Lattice gas on the Cairo pentagonal lattice, with a hard core, V₂, V₄, ε_A and ε_B

The infinite Cairo pentagonal lattice has sites (0,0), (4,4) of type A and (1,−3), (−3,−1), (3,1), (−1,3) of type B, repeated with periods (8,0) and (0,8), with metric R² = x² + y². Each site has an occupation n = 0 or 1, and H = Σ V nᵢnⱼ, counting each pair once, with couplings labelled by symmetry class. No two particles may form a pair of class 1. A particle also costs ε_A on type A and ε_B on type B.

class | R² | example | pairs per site
1 | 8 | (5,−1) to (3,1), B–B | 1/3
2 | 10 | (0,0) to (3,1), A–B | 4/3
4 | 26 | (0,0) to (1,5), A–B | 4/3

Bound the least energy per site E₀ at each density θ from 0 to close packing, for (V₂, V₄, ε_A, ε_B) = (5, 3, 4, 0), (20, −8, 0, 3), (10, 1, 0, 9) and (8, 1, 0, 3).

With spatial averages θ = ⟨n⟩ and P = ⟨nᵢnⱼ⟩, the energy per site is E = (4/3)V₂P₂ + (4/3)V₄P₄ + (1/3)ε_A θ_A + (2/3)ε_B θ_B. An inequality that holds in every state of a small cluster can be averaged over all the cluster's symmetry images. That makes it a linear constraint on these moments in any configuration, periodic or not. Below, a, b, c, … are the values on a cluster's sites, in order, and brackets give the classes of their pairs. Coexisting domains of two structures attain the chord between their points (θ, E). Kanamori's method proves a chord to be E₀ by writing E minus the chord as a sum of nonnegative terms. Overall θ = (θ_A + 2θ_B)/3.

For (5, 3, 4, 0), E = (4/3)θ_A + (20/3)P₂ + 4P₄. A search of periodic cells suggests these structures, with moments (θ_A, θ_B, P₂, P₄):
I: the empty lattice; (0, 0, 0, 0); θ = 0, E = 0
II: particles only where x ≡ 3 mod 4 (6-site cell); (0, 1/2, 0, 0); θ = 1/3, E = 0
III: particles only at (5,−1), (0,0), (−5,1), (7,3), (1,5), with periods (8,8), (8,−8) (12-site cell); (1/4, 1/2, 0, 1/4); θ = 5/12, E = 4/3
IV: vacancies only at (1,−3), (5,−1), (−5,1), (−1,3), (4,4), with periods (8,8), (8,−8) (12-site cell); (3/4, 1/2, 1/4, 1/2); θ = 7/12, E = 14/3
V: vacancies only where y ≡ 1 mod 4 (6-site cell); (1, 1/2, 1/2, 1/2); θ = 2/3, E = 20/3

Chord I–II is exact, as E = (4/3)θ_A + (20/3)P₂ + 4P₄ ≥ 0.
On the pair a (5,−1), b (3,1) [types BB; excluded], L₁ = ⟨(1−a)(1−b)⟩ = 1 − 2θ_B ≥ 0.
On the triangle a (5,−1), b (0,0), c (3,1) [types BAB; ac excluded; bc in class 2; ab in 4], the integer N = a+b+c has ⟨N⟩ = θ_A + 2θ_B and ⟨N²⟩ = θ_A + 2θ_B + 2P₂ + 2P₄, so (N−1)(N−2) ≥ 0 gives L₂ = 1 − θ_A − 2θ_B + P₂ + P₄ ≥ 0.
Chord II–III is exact, as E − (16θ − 16/3) = (4/3)L₁ + 4L₂ + (8/3)P₂ ≥ 0.
On a (0,0), b (5,−1), c (4,4), d (−1,3) [types ABAB; da in 2; ab, bc, cd in 4], one of a = b, b = c, c = d, d ≠ a must fail. Their failure rates obey 3(θ_A + θ_B − 2P₄) + (1 − θ_A − θ_B + 2P₂) ≥ 1, or L₃ = θ_A + θ_B + P₂ − 3P₄ ≥ 0.
Chord III–IV is exact, as E − (20θ − 7) = L₁ + 6L₂ + (2/3)L₃ ≥ 0.
On (0,0), (1,5) [types AB; in class 4], L₄ = ⟨b(1−a)⟩ = θ_B − P₄ ≥ 0.
Chord IV–V is exact, as E − (24θ − 28/3) = (8/3)L₁ + (20/3)L₂ + (8/3)L₄ ≥ 0.
Also 2/3 − θ = (1/3)L₁ + (1/3)(1 − θ_A), so V is close-packed.

So at chemical potential μ the ground state has θ = 1/3 for 0 < μ < 16, θ = 5/12 for 16 < μ < 20 and θ = 7/12 for 20 < μ < 24. A linear program at fixed θ also bounds E₀, starting from the range that the one-site moments leave each term alone (Fréchet's inequalities). The table gives its bound at the θ of II, III, IV and V as larger clusters are admitted, and the worst gap there, relative to |E| = 20/3 of V.

θ | 1/3 | 5/12 | 7/12 | 2/3 | gap
each term alone (Fréchet) | 0 | 0 | 0 | 0 | 100%
plus L on ≤ 2 sites | 0 | 1/3 | 11/3 | 20/3 | 15%
plus L on ≤ 3 sites | 0 | 4/3 | 14/3 | 20/3 | 0
plus L on ≤ 4 sites | 0 | 4/3 | 14/3 | 20/3 | 0

For (20, −8, 0, 3), E = 2θ_B + (80/3)P₂ − (32/3)P₄. The candidates are:
I: θ = 0, E = 0
VI: particles only where x + y ≡ 0, 6, 10 mod 16 (12-site cell); (1/2, 1/4, 0, 1/4); θ = 1/3, E = −13/6
III: θ = 5/12, E = −5/3
IV: θ = 7/12, E = 7/3
V: θ = 2/3, E = 9

Chord I–VI is exact, as E + (13/2)θ = (13/6)L₃ + (25/6)L₄ + (49/2)P₂ ≥ 0.
On a (4,4), b (−1,3), c (0,0), d (3,1) [types ABAB; bc, cd, da in 2; ab in 4], one of a = b, b ≠ c, c ≠ d, d ≠ a must fail. Their failure rates obey (θ_A + θ_B − 2P₄) + 3(1 − θ_A − θ_B + 2P₂) ≥ 1, or L₅ = 1 − θ_A − θ_B + 3P₂ − P₄ ≥ 0.
Chord VI–III is exact, as E − (6θ − 25/6) = (13/6)L₃ + (25/6)L₅ + 12P₂ ≥ 0.
Chord III–IV is exact, as E − (24θ − 35/3) = 3L₁ + (2/3)L₃ + (26/3)L₅ ≥ 0.
Chord IV–V is exact, as E − (80θ − 133/3) = (53/3)L₁ + (80/3)L₂ + (112/3)L₄ ≥ 0.
So θ = 1/3 for −13/2 < μ < 6, θ = 5/12 for 6 < μ < 24 and θ = 7/12 for 24 < μ < 80. At θ = 2/3 the linear program's bound, with Fréchet's inequalities always kept, drops from 9 to 82/15 without L₁. No other single L matters there.

For (10, 1, 0, 9), E = 6θ_B + (40/3)P₂ + (4/3)P₄. The candidates are:
I: θ = 0, E = 0
VII: particles on type A and vacancies on type B; (1, 0, 0, 0); θ = 1/3, E = 0
IV: θ = 7/12, E = 7
V: θ = 2/3, E = 31/3

Chord I–VII is exact, as E = 6θ_B + (40/3)P₂ + (4/3)P₄ ≥ 0.
Chord VII–IV is exact, as E − (28θ − 28/3) = (22/3)L₂ + 4L₄ + 2L₅ ≥ 0.
Chord IV–V is exact, as E − (40θ − 49/3) = 3L₁ + (40/3)L₂ + 12L₄ ≥ 0.
So θ = 1/3 for 0 < μ < 28 and θ = 7/12 for 28 < μ < 40. At θ = 2/3 the linear program's bound drops from 31/3 to 146/15 without L₁. No other single L matters there.

For (8, 1, 0, 3), E = 2θ_B + (32/3)P₂ + (4/3)P₄. The candidates are:
I: θ = 0, E = 0
VII: θ = 1/3, E = 0
III: θ = 5/12, E = 4/3
IV: θ = 7/12, E = 13/3
V: θ = 2/3, E = 7

Chord I–VII is exact, as E = 2θ_B + (32/3)P₂ + (4/3)P₄ ≥ 0.
Chord VII–III is exact, as E − (16θ − 16/3) = (10/3)L₂ + 2L₅ + (4/3)P₂ ≥ 0.
Chord III–IV is exact, as E − (18θ − 37/6) = 4L₂ + (1/6)L₃ + (13/6)L₅ ≥ 0.
Chord IV–V is exact, as E − (32θ − 43/3) = (11/3)L₁ + (32/3)L₂ + (28/3)L₄ ≥ 0.
So θ = 1/3 for 0 < μ < 16, θ = 5/12 for 16 < μ < 18 and θ = 7/12 for 18 < μ < 32. At θ = 2/3 the linear program's bound drops from 7 to 94/15 without L₁. No other single L matters there.

The searches whose results were kept took 0.5 s.